Limits on short-range order in an alloy on the pyrochlore lattice

The infinite pyrochlore lattice has sites (0,0,0), (1,1,0), (1,0,1), (0,1,1), repeated with periods (2,2,0), (2,0,2) and (0,2,2), with metric R² = x² + y² + z². A fraction θ of the sites hold solute atoms (n = 1), and the rest host atoms (n = 0). Each symmetry class of pairs has a mean P = ⟨nᵢnⱼ⟩ and a Warren–Cowley parameter α = (P − θ²)/(θ − θ²).

class | R² | example | pairs per site
1 | 2 | (0,0,0) to (1,1,0) | 3
2 | 6 | (0,0,0) to (2,−1,1) | 6
3 | 8 | (0,0,0) to (−2,2,0), no site at its midpoint | 3
3′ | 8 | (0,0,0) to (2,2,0), a site at its midpoint | 3

Bound α₃′ from both sides, over all arrangements with (θ, α₁, α₂, α₃) = (1/4, 0, −0.05, −0.3), (1/2, 0.7, 0.4, 0.25), (1/4, 0.8, 0.6, 0.6), (1/2, 0.7, 0.8, 0.75) or (1/4, 0.75, 0.75, 0.7).

An inequality that holds in every state of a small cluster can be averaged over all the cluster's symmetry images. That makes it a linear constraint on the moments (θ, P₁, P₂, P₃, P₃′) in any configuration, periodic or not. Below, a, b, c, … are the values on a cluster's sites, in order, and brackets give the classes of their pairs. Coexisting domains of periodic structures attain any weighted mean of their moments.

For (1/4, 0, −0.05, −0.3), P = (1 + 3α)/16.
Trivially P₁ ≥ 0, so α₁ ≥ −1/3. Let I be solute atoms only where x + y + z ≡ 0 mod 4 (4-site cell, space group R-3m), with moments (1/4, 0, 0, 1/4, 1/4). Pure I attains it.
On the pair a (0,0,0), b (1,1,0) [in class 1], L₁ = ⟨b(1−a)⟩ = θ − P₁ ≥ 0.
P₁ = θ − L₁ ≤ 1/4, so α₁ ≤ 1. Let II be the pure host, with moments (0, 0, 0, 0, 0). Let III be the pure solute, with moments (1, 1, 1, 1, 1). The mixture (3/4) II + (1/4) III attains it.

Now fix α₁ = 0, so that P₁ = 1/16.
Trivially P₂ ≥ 0, so α₂ ≥ −1/3. Let IV be solute atoms only at (0,0,0), (3,3,0), (3,0,3), (0,3,3), with periods (4,0,0), (0,4,0), (0,0,4) (16-site cell, space group P-43m), with moments (1/4, 1/8, 0, 0, 0). The mixture (1/2) I + (1/2) IV attains it.
On the triangle a (0,0,0), b (1,1,0), c (2,−1,1) [ab in class 1; ac, bc in 2], the integer N = a+b−c has ⟨N⟩ = θ and ⟨N²⟩ = 3θ + 2P₁ − 4P₂, so N(N−1) ≥ 0 gives L₂ = θ + P₁ − 2P₂ ≥ 0.
P₂ = (θ + P₁ − L₂)/2 ≤ 5/32, so α₂ ≤ 1/2. Let V be solute atoms only at (0,0,0), (2,3,1), (3,1,2), (1,2,3), with periods (4,0,0), (0,4,0), (0,0,4) (16-site cell, space group P4₁32), with moments (1/4, 0, 1/8, 0, 0). The mixture (3/16) II + (3/4) V + (1/16) III attains it.

Now fix α₂ = −0.05, so that P₁ = 1/16 and P₂ = 17/320.
Trivially P₃ ≥ 0, so α₃ ≥ −1/3. Let VI be solute atoms only at (0,0,0), (3,3,0), (2,−1,1), (3,1,2), (0,2,2), (0,−1,3), (−1,0,3), (1,0,5), with periods (4,4,0), (4,0,4), (0,4,4) (32-site cell, space group I-4), with moments (1/4, 1/48, 1/16, 0, 1/12). Let VII be solute atoms only at (0,0,0), (1,1,0), (2,−1,1), (1,0,1), (0,1,1), (−1,2,1), (1,−1,2), (2,0,2), with periods (4,4,0), (4,0,4), (0,4,4) (32-site cell, space group C2/m), with moments (1/4, 7/48, 5/96, 0, 1/12). The mixture (201/310) VI + (17/155) IV + (15/62) VII attains it.
On a (1,1,0), b (2,2,0), c (1,0,1), d (3,2,1), e (2,0,2) [ab, ac, bd, ce in 1; ad, ae, bc, de in 2; be, cd in 3], N = a−b−c+d+e has ⟨N⟩ = θ and ⟨N²⟩ = 5θ − 8P₁ + 8P₂ − 4P₃, so N(N−1) ≥ 0 gives L₃ = θ − 2P₁ + 2P₂ − P₃ ≥ 0.
P₃ = θ − 2P₁ + 2P₂ − L₃ ≤ 37/160, so α₃ ≤ 9/10. Let VIII be solute atoms only where 3x − z ≡ 0, 1, 9, 10 mod 12 (24-site cell, space group P2/c), with moments (1/3, 1/6, 1/36, 1/18, 1/18). Let IX be solute atoms only where y ≡ 1 mod 2 (4-site cell, space group Imma), with moments (1/2, 1/6, 1/6, 1/2, 1/2). The mixture (33/100) II + (59/200) I + (27/400) VIII + (123/400) IX attains it.

Now fix α₃ = −0.3, so that P₁ = 1/16, P₂ = 17/320 and P₃ = 1/160.
Trivially P₃′ ≥ 0, so α₃′ ≥ −1/3. Let X be solute atoms only where 3x − z ≡ 0, 7 mod 10 (20-site cell, space group Cc), with moments (1/5, 1/30, 1/60, 0, 0). Let XI be solute atoms only where 4x + z ≡ 0, 1, 4, 11 mod 14 (28-site cell, space group C2), with moments (2/7, 2/21, 1/21, 1/42, 1/42). The mixture (3/16) X + (3/10) V + (1/4) IV + (21/80) XI only reaches −3/10.
On the regular tetrahedron a (0,0,0), b (2,2,0), c (2,0,2), d (0,2,2) [bc, bd, cd in 3; ab, ac, ad in 3′], N = b+c+d−a has ⟨N⟩ = 2θ and ⟨N²⟩ = 4θ + 6P₃ − 6P₃′, so N(N−1) ≥ 0 gives L₄ = θ + 3P₃ − 3P₃′ ≥ 0.
P₃′ = (θ + 3P₃ − L₄)/3 ≤ 43/480, so α₃′ ≤ 13/90. Let XII be solute atoms only where x − z ≡ 0 mod 6 (12-site cell, space group Imma), with moments (1/6, 1/18, 0, 0, 1/18). Let XIII be solute atoms only at (2,1,−1), (0,0,0), (2,2,0), (−1,3,0), (0,−1,3), (3,0,3), (1,2,3), (1,1,4), with periods (4,4,0), (4,0,4), (0,4,4) (32-site cell, space group I-4c2), with moments (1/4, 1/24, 1/24, 0, 1/12). Let XIV be solute atoms only at (0,0,0), (1,5,0), (1,0,1), (2,3,1), (0,5,1), (1,3,2), with periods (2,0,2), (2,4,−2), (−2,4,2) (16-site cell, space group Cmcm), with moments (3/8, 1/12, 1/8, 1/12, 5/24). The mixture (9/80) XII + (159/440) VI + (197/880) XIII + (5/22) VII + (3/40) XIV attains it. These bounds on α₃′ span 36% of a lone pair's range, −1/3 to 1.

For (1/2, 0.7, 0.4, 0.25), P = (1 + α)/4, so P₁ = 17/40, P₂ = 7/20 and P₃ = 5/16.
On (0,0,0), (1,1,0), (2,2,0) [ab, bc in 1; ac in 3′], (a−b+c)(a−b+c−1) ≥ 0 gives L₅ = θ − 2P₁ + P₃′ ≥ 0.
P₃′ = 2P₁ + L₅ − θ ≥ 7/20, so α₃′ ≥ 2/5. Let XV be solute atoms only at (0,2,−2), (1,3,−2), (1,−2,−1), (0,−1,−1), (1,2,−1), (0,3,−1), (1,−3,0), (2,−2,0), (−1,−1,0), (3,−1,0), (0,0,0), (1,1,0), (0,−3,1), (−1,−2,1), (3,−2,1), (−2,−1,1), (2,−1,1), (1,0,1), (0,1,1), (0,−2,2), (1,−1,2), (2,0,2), (0,2,2), (1,3,2), (2,4,2), (2,1,3), (1,2,3), (0,3,3), (1,1,4), (1,0,5), with periods (6,0,−2), (2,0,6), (4,6,2) (60-site cell, space group C2/c), with moments (1/2, 7/18, 5/18, 19/90, 5/18). The mixture (23/160) II + (1/10) IV + (9/16) XV + (31/160) III attains it.
On (0,0,0), (2,2,0), (2,0,2) [bc in 3; ab, ac in 3′], (b+c−a)(b+c−a−1) ≥ 0 gives L₆ = θ + P₃ − 2P₃′ ≥ 0.
P₃′ = (θ + P₃ − L₆)/2 ≤ 13/32, so α₃′ ≤ 5/8. Let XVI be solute atoms only where x + y − z ≡ 0 mod 8 (8-site cell, space group R-3m), with moments (3/8, 1/4, 1/8, 1/8, 1/4). Let XVII be solute atoms only at (0,0,0), (1,1,0), (2,2,0), (3,3,0), (1,0,1), (0,1,1), (3,2,1), (0,3,3), with periods (2,0,2), (2,4,−2), (−2,4,2) (16-site cell, space group P2₁/m), with moments (1/2, 3/8, 1/4, 1/6, 1/3). The mixture (29/160) II + (3/20) XVI + (9/20) XVII + (7/32) III attains it. These bounds on α₃′ span 11% of a lone pair's range, −1 to 1. They rule out α₃′ = 0.

For (1/4, 0.8, 0.6, 0.6), P = (1 + 3α)/16, so P₁ = 17/80, P₂ = 7/40 and P₃ = 7/40.
P₃′ = 2P₁ + L₅ − θ ≥ 7/40, so α₃′ ≥ 3/5. The mixture (21/40) II + (3/10) IV + (7/40) III attains it.
P₃′ = (θ + P₃ − L₆)/2 ≤ 17/80, so α₃′ ≤ 4/5. The mixture (9/16) II + (3/10) XVI + (11/80) III attains it. These bounds on α₃′ span 15% of a lone pair's range, −1/3 to 1. They rule out α₃′ = 0.

For (1/2, 0.7, 0.8, 0.75), P = (1 + α)/4, so P₁ = 17/40, P₂ = 9/20 and P₃ = 7/16.
On a cluster of 18 sites, optimized weights (not listed), checked on all 2¹⁸ states, give L₇ = 41θ − 42P₁ − 64P₂ + 12P₃ + 53P₃′ ≥ 0.
P₃′ = (42P₁ + 64P₂ + L₇ − 41θ − 12P₃)/53 ≥ 209/530, so α₃′ ≥ 153/265. Let XVIII be solute atoms only at (0,0,0), (−2,2,0), (3,3,0), (1,0,1), (0,1,1), (3,2,1), (2,3,1), (0,−2,2), (1,−1,2), (−2,0,2), (−1,1,2), (0,−1,3), (−1,0,3), (2,1,3), (1,2,3), (1,1,4), with periods (4,4,0), (4,0,4), (0,4,4) (32-site cell, space group F-43m), with moments (1/2, 1/4, 1/4, 1/2, 0). Let XIX be host atoms only at (0,2,−2), (1,3,−2), (1,−2,−1), (0,0,0), (1,5,0), (1,0,1), (0,5,1), (0,−2,2), (3,1,2), (1,2,3), (0,3,3), (0,1,5), with periods (4,0,0), (2,6,0), (2,0,6) (36-site cell, space group I4₁/amd), with moments (2/3, 11/27, 14/27, 4/9, 1/3). Let XX be host atoms only at (3,1,−2), (1,3,−2), (2,1,−1), (1,2,−1), (4,3,−1), (3,4,−1), (−1,−1,0), (0,0,0), (2,2,0), (3,3,0), (−1,−2,1), (−2,−1,1), (1,0,1), (0,1,1), (0,−2,2), (1,−1,2), (−2,0,2), (−1,1,2), (2,−3,3), (0,−1,3), (−1,0,3), (−3,2,3), (2,−2,4), (−2,2,4), with periods (6,6,0), (6,0,6), (0,6,6) (108-site cell, space group Fd-3m), with moments (7/9, 2/3, 2/3, 17/27, 16/27). The mixture (47/120) II + (7/240) XVIII + (9/40) XIX + (27/320) XX + (259/960) III only reaches 139/240.
On a (2,1,−1), b (0,0,0), c (2,2,0), d (1,0,1), e (0,1,1) [ac, bd, be, de in 1; ab, ad, cd, ce in 2; ae, bc in 3′], N = b+d+e−a−c has ⟨N⟩ = θ and ⟨N²⟩ = 5θ + 8P₁ − 8P₂ − 4P₃′, so N(N−1) ≥ 0 gives L₈ = θ + 2P₁ − 2P₂ − P₃′ ≥ 0.
P₃′ = θ + 2P₁ − 2P₂ − L₈ ≤ 9/20, so α₃′ ≤ 4/5. Let XXI be solute atoms only at (0,0,0), (2,2,0), (1,5,0), (0,1,1), (3,2,1), (1,4,1), (1,3,2), (0,3,3), with periods (2,0,2), (2,4,−2), (−2,4,2) (16-site cell, space group C2/c), with moments (1/2, 1/6, 1/4, 1/6, 1/3). The mixture (53/160) II + (3/20) V + (3/80) IX + (3/40) XXI + (13/32) III attains it. These bounds on α₃′ span 11% of a lone pair's range, −1 to 1. They rule out α₃′ = 0.

For (1/4, 0.75, 0.75, 0.7), P = (1 + 3α)/16, so P₁ = 13/64, P₂ = 13/64 and P₃ = 31/160.
On a cluster of 18 sites, optimized weights (not listed), checked on all 2¹⁸ states, give L₉ = 17θ − 18P₁ − 27P₂ + 6P₃ + 22P₃′ ≥ 0.
P₃′ = (18P₁ + 27P₂ + L₉ − 17θ − 6P₃)/22 ≥ 1193/7040, so α₃′ ≥ 251/440. Let XXII be solute atoms only at (2,1,−1), (1,2,−1), (0,0,0), (1,1,0), (2,2,0), (−1,3,0), (3,3,0), (1,0,1), (0,1,1), (−1,2,1), (−2,3,1), (2,3,1), (−2,0,2), (−1,1,2), (0,2,2), (−1,0,3), with periods (0,4,0), (4,0,4), (4,0,−4) (32-site cell, space group Pma2), with moments (1/2, 17/48, 7/24, 1/4, 5/24). The mixture (4459/6848) II + (143/8560) XVIII + (21/428) XXII + (189/6848) XIX + (2187/8560) XX only reaches 3709/6420.
P₃′ = (θ + P₃ − L₆)/2 ≤ 71/320, so α₃′ ≤ 17/20. The mixture (843/1280) II + (9/640) IX + (81/800) XXI + (27/400) XVII + (203/1280) III attains it. These bounds on α₃′ span 21% of a lone pair's range, −1/3 to 1. They rule out α₃′ = 0.

The searches whose results were kept took 4 s.